A donor with mass ratio 0.1, odd in z: finding a lower bound with a short, complete proof

An electron moves at distance r from a charge 1 fixed at the origin, and at distance ρ from the z axis. Its mass is 0.1 along z and 1 across, so throughout, the z terms of ∇² and of products of gradients are divided by 0.1. E is the lowest level with angular momentum 0 about the z axis that is odd in z. In the crystal's effective atomic units
  H = −∇²/2 + V, with V = −1/r.
A large variational calculation gives a computed E, which guides the searches but is not used in the proofs. The task is to prove a lower bound without a basis set, and to find an upper bound.

The configurations are 0 ≤ ρ ≤ r. The lowest state is unique and has no nodes beyond those that its symmetry forces, so it is χ times a function of r and ρ, where χ = z. As ∇²χ = 0, ∇²(χf) = χΔf, where Δf = ∇²f + 2∇χ·∇f/χ. Then
  |∇r|² = 10 − 9ρ²/r², |∇ρ|² = 1, ∇r·∇ρ = ρ/r, Δr = 22/r + 9ρ²/r³, Δρ = 1/ρ.

The local energy of φ = χ exp(−S) is
  W = Hφ/φ = V + ΔS/2 − |∇S|²/2.
For any state ψ of this form, integration by parts gives ⟨ψ|H − W|ψ⟩ = ∫|∇ψ − ψ∇φ/φ|²/2 ≥ 0, so E ≥ inf W (Barta's inequality). Here S must be finite inside the region. It may have cusps, but no kink across a surface, which would add a delta function to W. To be checked by hand, the proof must be short, so allow at most 15 terms in the numerator of W minus a constant, as one fraction in r and ρ. Limits are for ε → 0⁺. Proved bounds are rounded outwards, the window comes from the printed bounds, and its percentage is rounded up.

A beam search adds simple terms to S one at a time, within that limit, with constants sized from the variational calculation. At each step it keeps up to three forms of S, judged by their gap to the computed E and the length of the numerator, and in all it tries about 50. The steps below retrace the winning form, and show in hindsight that all but the last fall short of the final bound. Each new term is compared with others that are picked afterwards, from those that do clearly worse, or from the best few of those that are too long for the search.

Start with S = αr, for which
  W = (11α − 1)/r + 9αρ²/(2r³) − 5α² + 9α²ρ²/(2r²).
A search over simple configurations finds one that bounds inf W from above.
  At r = 10, ρ = 0 (along the axis), W is W₁ = −5α² + 11α/10 − 1/10.
So inf W ≤ W₁ = −79/2000 − (100α − 11)²/2000. Whatever the coefficients, that is at most −0.039.

Some candidates for a term βf, with all the coefficients optimized (computed):
  f | terms in the numerator | best β | inf W
  rρ²/(10 + r) | 20 | no gain (meaning under about 1% of what is left to gain)
  ρ | 6 | 0.077 | −0.0330
  ρ²/r | 7 | 0.024 | −0.0375
The winning form has f = ρ, for which Δf = 1/ρ, so that S = αr + βρ.
The optimum has α ≈ 0.0772 and β ≈ 0.0768. To leave room to round the coefficients, aim for E ≥ −0.034.

Round the coefficients to fractions one at a time, optimizing the rest again. Repeat with larger denominators, and keep the shortest proof found. With S = 31r/400 + 3ρ/40,
  ∂S/∂r = 31/400
  ∂S/∂ρ = 3/40
  ΔS = 341/(200r) + 279ρ²/(400r³) + 3/(40ρ)
Multiply W + 0.034 by D = 320000r³ρ, which is positive, one part at a time:
  D(V + 0.034) = 10880r³ρ − 320000r²ρ
  DΔS/2 = 12000r³ + 272800r²ρ + 111600ρ³
  D|∇S|²/2 = 961rρ(10r² − 9ρ²) + 1860r²ρ² + 900r³ρ
    = 10510r³ρ + 1860r²ρ² − 8649rρ³
  N = D(W + 0.034) = 12000r³ − 47200r²ρ + 111600ρ³ + 370r³ρ − 1860r²ρ² + 8649rρ³
Put ρ = rv, with r ≥ 0 and 0 ≤ v ≤ 1. Then
  N = 12000r³ − 47200r³v + 370r⁴v − 1860r⁴v² + 111600r³v³ + 8649r⁴v³
Rounding each coefficient down gives N ≥ 10Q, where
  Q = r³Q₁
  Q₁ = 1200 − 4720v + 37rv − 186rv² + 11100v³ + 864rv³ = v(1 − 3v)²(1100 + 31r) + 15(2 − 5v)²(20 + 3v) + 6rv + 75v³ + 585rv³
In the final forms, every term is a product of squares and of factors that are nonnegative in the allowed ranges, so W ≥ −0.034 everywhere, and E ≥ −0.034.

For an upper bound, try ψ = χP exp(−S), with S = αr and P a polynomial. With the parameters optimized (computed), a constant polynomial gives −0.01953. Add up to three more terms, one at a time, for as long as each closes at least 5% of the gap to the computed E and leaves the working short.
For the first of them, eight candidates are tried. The best, and a few of those that do clearly worse, would give:
  r⁴: −0.01953
  r²: −0.01953
  r² − ρ²: −0.02297
  r: −0.01953
Keep r² − ρ².
The other seven are tried for the next term, and are listed in the same way:
  r⁴: −0.02305
  ρ⁴: −0.02311
  r³: −0.02336
  rρ²: −0.02348
  r: −0.02307
Keep rρ².
The other six are tried for the next term, and are listed in the same way:
  ρ⁴: −0.02423
  r³: −0.02348
  ρ²: −0.02349
Keep ρ⁴.

Take S = r/8 and P = 400000 + 1049(r² − ρ²) − 45rρ² + ρ⁴. By the variational principle E ≤ ⟨WP² + |∇P|²/2⟩/⟨P²⟩, where ⟨X⟩ is the mean of X with weight |χ|² exp(−2S). Here
  W = V + ΔS/2 − |∇S|²/2 = 3/(8r) + 9ρ²/(16r³) − 5/64 + 9ρ²/(128r²)
  P² = 160000000000 + 839200000r² − 839200000ρ² − 36000000rρ² + 1100401r⁴ − 2200802r²ρ² + 1900401ρ⁴ − 94410r³ρ² + 94410rρ⁴ + 4123r²ρ⁴ − 2098ρ⁶ − 90rρ⁶ + ρ⁸
  |∇P|²/2 = 22008020r² − 22008020ρ² − 944100rρ² + 944100ρ⁴/r + 4050r²ρ² − 18225ρ⁶/(2r²) + 14175ρ⁴ − 360rρ⁴ − 180ρ⁶/r + 8ρ⁶
Averaged over directions with weight |χ|², ρ² → 2r²/5, ρ⁴ → 8r⁴/35, ρ⁶ → 16r⁶/105, ρ⁸ → 128r⁸/1155 and ρ¹⁰ → 256r¹⁰/3003. The radial integral has the weight r⁴, with r from 0 to ∞. Every integrand is then a polynomial times an exponential, and ∫rⁿ exp(−kr) = n!/kⁿ⁺¹.
With the exact means, ⟨P²⟩ ≈ 395930000000 and ⟨WP² + |∇P|²/2⟩ ≈ −9567400000, which proves E ≤ −0.02416.

Together, −0.034 ≤ E ≤ −0.02416, a window of 0.00984. The continuum for this symmetry starts at 0, so the state is bound, and the window is at most 41% of its binding energy.